¹⁵N in the p1/2–s1/2–d5/2 shell model with a surface delta force, spin 3/2

¹⁵N is modelled as one proton and two neutrons outside an inert ¹²C core, in the finite basis of the orbits 0p1/2, 1s1/2 and 0d5/2 at ε = 0, 3.1 and 3.9 MeV. They interact only through the surface delta force −4πA δ(Ω₁₂), with all radial integrals set to 1 and A = 2 MeV for pairs of isospin 0 and 1.2 MeV for isospin 1. Bound E, the lowest of the 15 levels with spin I = 3/2 and either parity.

After allowing for any numerical error, bounds are rounded outwards (lower ones down, upper ones up). Gaps come from the printed numbers.

Diagonal elements of the interaction V, in MeV:
p1/2–p1/2, J = 0, 1: −1.20, −2.00
p1/2–s1/2, J = 0, 1: −4.00, −2.67 (T = 0) and 0, −0.80 (T = 1)
p1/2–d5/2, J = 2, 3: −4.00, −2.29 (T = 0) and 0, −1.03 (T = 1)
s1/2–s1/2, J = 0, 1: −1.20, −2.00
s1/2–d5/2, J = 2, 3: −1.60, −4.00 (T = 0) and −1.44, 0 (T = 1)
d5/2–d5/2, J = 0…5: −3.60, −3.26, −0.82, −1.83, −0.34, −2.86
Between J = 0 pairs in p1/2, s1/2, d5/2, V ≈ [−1.20, −1.20, −2.08; −1.20, −1.20, −2.08; −2.08, −2.08, −3.60].

Average over all determinants of protons (p1/2)¹, neutrons (p1/2)². Pair counts times means of the unrounded V, isospin 0 then 1, are 1.5·(−2.000) + 1.5·(−1.200) for p1/2–p1/2. With Σε = 0, this centroid, taken without regard to spin, is −4.80.

H is the sum over 3 pairs of V + (ε₁ + ε₂)/2, whose lowest eigenvalues, with their (J, T), are at least −3.560 (0⁺, 1), −3.506 (1⁺, 0), −2.451 (0⁻, 0) and −2.165 (3⁺, 0). So E ≥ 3·(−3.560) ≥ −10.68.

Minimizing ⟨H⟩ over two-body density matrices that obey necessary conditions gives a lower bound. Coupled to good angular momentum, the matrix has 30 entries, with ⟨I²⟩ = 15/4 (which fixes the spin only on average) and ⟨T²⟩ ≥ 3/4. D, Q and G require ⟨O†O⟩ ≥ 0 for O = aa, a†a† and a†a, and T1 and T2 require ⟨O†O + OO†⟩ ≥ 0 for a†a†a† and a†a†a, in blocks labelled by the rank, parity and isospin of O. Where a row's optimum clearly violates a block not yet imposed, one is named.
conditions | blocks, largest size | E ≥ | gap | violated eigenvalue | time
D | 16, 3 | −8.79 | 115% | G(1⁺, 0): −0.15 | 20 ms
DQ | 32, 3 | −8.79 | 115% | G(1⁺, 0): −0.15 | 30 ms
DG | 36, 3 | −8.41 | 109% | T2(1/2⁻, 1/2): −0.053 | 40 ms
DQG | 52, 3 | −8.41 | 109% | T2(1/2⁻, 1/2): −0.053 | 40 ms
+T1 | 75, 8 | −8.41 | 109% | T2(1/2⁻, 1/2): −0.053 | 80 ms
+T2 | 102, 24 | −7.91 | 100% | – | 0.2 s
From above, diagonalization in the better parity sector (35 states, 20 ms) gives −1.89. So −7.91 ≤ E ≤ −1.89 MeV, with the lower bound from the +T2 row, whose own certificate isn't printed. Gaps to that upper bound are shares of 6.00 MeV, the depth of V's lowest eigenvalue.

In the trial state, the DQG certificate's squares make up its gap of 6.52 MeV (G 68%, D 32%). Of its 20 G blocks, these matter most. Listed, from unrounded values, are the lowest eigenvalue at the DQ optimum, the MeV lost if the block is dropped, its squares' value in the trial state, and the main transitions in its leading square.
block | eigenvalue | loss | value | transitions
(3⁻, 0) | −0.01 | 0.17 | 0.65 | 84% d5/2→p1/2, 16% p1/2→d5/2
(1⁻, 0) | −0.02 | 0.15 | 1.38 | 79% s1/2→p1/2, 21% p1/2→s1/2
(1⁺, 0) | −0.15 | 0.14 | 2.39 | 68% p1/2→p1/2, 24% s1/2→s1/2, 8% d5/2→d5/2

The orbits' occupations (uncertified), and the number of pairs in the fullest J = 0 isotriplet:
optimum | p1/2 | s1/2 | d5/2 | pairs
DQ | 1.10 | 0.74 | 1.16 | 1.50
DQG | 1.68 | 0.43 | 0.89 | 1.50
+T1 | 1.68 | 0.43 | 0.89 | 1.50
+T2 | 1.73 | 0.35 | 0.91 | 1.45
diagonalization | 1.82 | 0.98 | 0.20 | 0

The lowest level of each of these spins, with the same H, has these two lower bounds and upper bound:
I | DQG | +T2 | E ≤
1/2 | −8.95 | −8.61 | −7.49
3/2 | −8.41 | −7.91 | −1.89
5/2 | −7.26 | −6.46 | −4.38
7/2 | −5.29 | −4.37 | −1.28
9/2 | −2.40 | −1.64 | 2.26
11/2 | 1.19 | 1.84 | 2.26
13/2 | 6.89 | 6.89 | 6.91
These figures can't order I = 3/2 against I = 1/2. Above the I = 1/2 level, I = 5/2 lies at 1.03 to 4.23, I = 7/2 lies at 3.12 to 7.33 and I = 9/2 lies at 5.85 to 10.87 MeV, and I = 11/2 and 13/2 lie above it too. A mixture of the I = 1/2 and 11/2 trial states has the same ⟨I²⟩ as I = 3/2 and an energy of at most −6.65, so no further positivity condition could lift that spin's bound above that energy.